A sum of squares for the cluster model in a field on an infinite three-leg ladder

Each site has a spin ½ with Pauli matrices X, Y, Z, and a string is a product of these. H is the sum of h over all shifts of the site numbers by multiples of 3. Enclose the ground-state energy per cell, e₀, for
  h = −3Z₁X₄Z₅Z₇ − 3Z₂Z₄X₅Z₆Z₈ − 3Z₃Z₅X₆Z₉ − Y₁ − 2Y₂ − Y₃

Bounds are rounded outwards (lower ones down, upper ones up). Unless stated otherwise, percentages come from the rounded numbers as printed.

Giving each term its own lowest eigenvalue, e₀ ≥ −13. The aim is to write the energy as a constant plus squares A†A, whose means cannot be negative. H is unchanged by shifts. Average the ground state over them, and write ≃ between operators that then have equal means. In A†A, two strings with real coefficients leave a cross term only if they commute, and a relative factor i reverses that. Take
  A₁ = 8 − 7Z₁X₄Z₅Z₇ − 3Y₄
    A₁² = 122 − 112Z₁X₄Z₅Z₇ − 48Y₄ ≃ 122 − 112Z₁X₄Z₅Z₇ − 48Y₁
  A₂ = 2Y₅ − Y₆ − 2iZ₁X₄X₅Z₇
    A₂†A₂ = 9 − 4Y₅Y₆ − 8Z₁X₄Z₅Z₇ ≃ 9 − 4Y₂Y₃ − 8Z₁X₄Z₅Z₇
  A₃ = 6 − 3Z₂Z₄X₅Z₆Z₈ − 3Z₃Z₅X₆Z₉ − 2Y₅ − Y₆
    A₃² = 59 − 36Z₂Z₄X₅Z₆Z₈ − 36Z₃Z₅X₆Z₉ − 24Y₅ − 12Y₆ + 18Z₂Z₃Z₄Y₅Y₆Z₈Z₉ + 4Y₅Y₆ ≃ 59 − 36Z₂Z₄X₅Z₆Z₈ − 36Z₃Z₅X₆Z₉ − 24Y₂ − 12Y₃ + 18Z₂Z₃Z₄Y₅Y₆Z₈Z₉ + 4Y₂Y₃
Let W = A₁² + 4A₂†A₂ + 4A₃², and compare it with the energy term by term:
operator | coefficient in W | in 48h
Z₁X₄Z₅Z₇ | −112 + 4·(−8) = −144 | −144
Z₂Z₄X₅Z₆Z₈ | 4·(−36) = −144 | −144
Z₃Z₅X₆Z₉ | 4·(−36) = −144 | −144
Y₁ | −48 | −48
Y₂ | 4·(−24) = −96 | −96
Y₃ | 4·(−12) = −48 | −48
Y₂Y₃ | 4·(−4) + 4·4 = 0 | 0
Z₂Z₃Z₄Y₅Y₆Z₈Z₉ | 4·18 = 72 | 0
1 | 122 + 4·9 + 4·59 = 394 | 0
So 48h ≃ W − 394 − 72Z₂Z₃Z₄Y₅Y₆Z₈Z₉. As ⟨W⟩ ≥ 0 and no string's mean exceeds 1 in size, e₀ ≥ (−394 − 72)/48 = −233/24 ≥ −9.7084.

For an upper bound, start from the uniform mixture with Z₁X₄Z₅Z₇ = Z₂Z₄X₅Z₆Z₈ = Z₃Z₅X₆Z₉ = 1, repeated every three sites. With c = cos θ and s = sin θ, U = exp(iθG/2) has U†PU = cP + i·sPG if P anticommutes with G. Apply U, with all its repeats, for
  G = Z₃X₅X₆Z₉, c₁ = 40/41, s₁ = 9/41
Only products of the fixed strings have nonzero means in the starting state, so ⟨Z₁X₄Z₅Z₇⟩ = ⟨Z₃Z₅X₆Z₉⟩ = c₁ = 40/41, ⟨Z₂Z₄X₅Z₆Z₈⟩ = c₁³ = 64000/68921, ⟨Y₁⟩ = ⟨Y₃⟩ = 0, ⟨Y₂⟩ = s₁ = 9/41. This gives ⟨h⟩ = −3·(40/41) − 3·(64000/68921) − 3·(40/41) − 2·(9/41) ≤ −9.0784.

Hence −9.7084 ≤ e₀ ≤ −9.0784, a gap of 6.9% of the trial energy's depth below the spectrum's mean (at 0). A ring of 12 sites gives −9.220 (uncertified). Of the unrounded lower bound's slack in that ring, in shares rounded to add up, the squares in turn hold 35%, 19%, 37%, and the leftover terms 9%.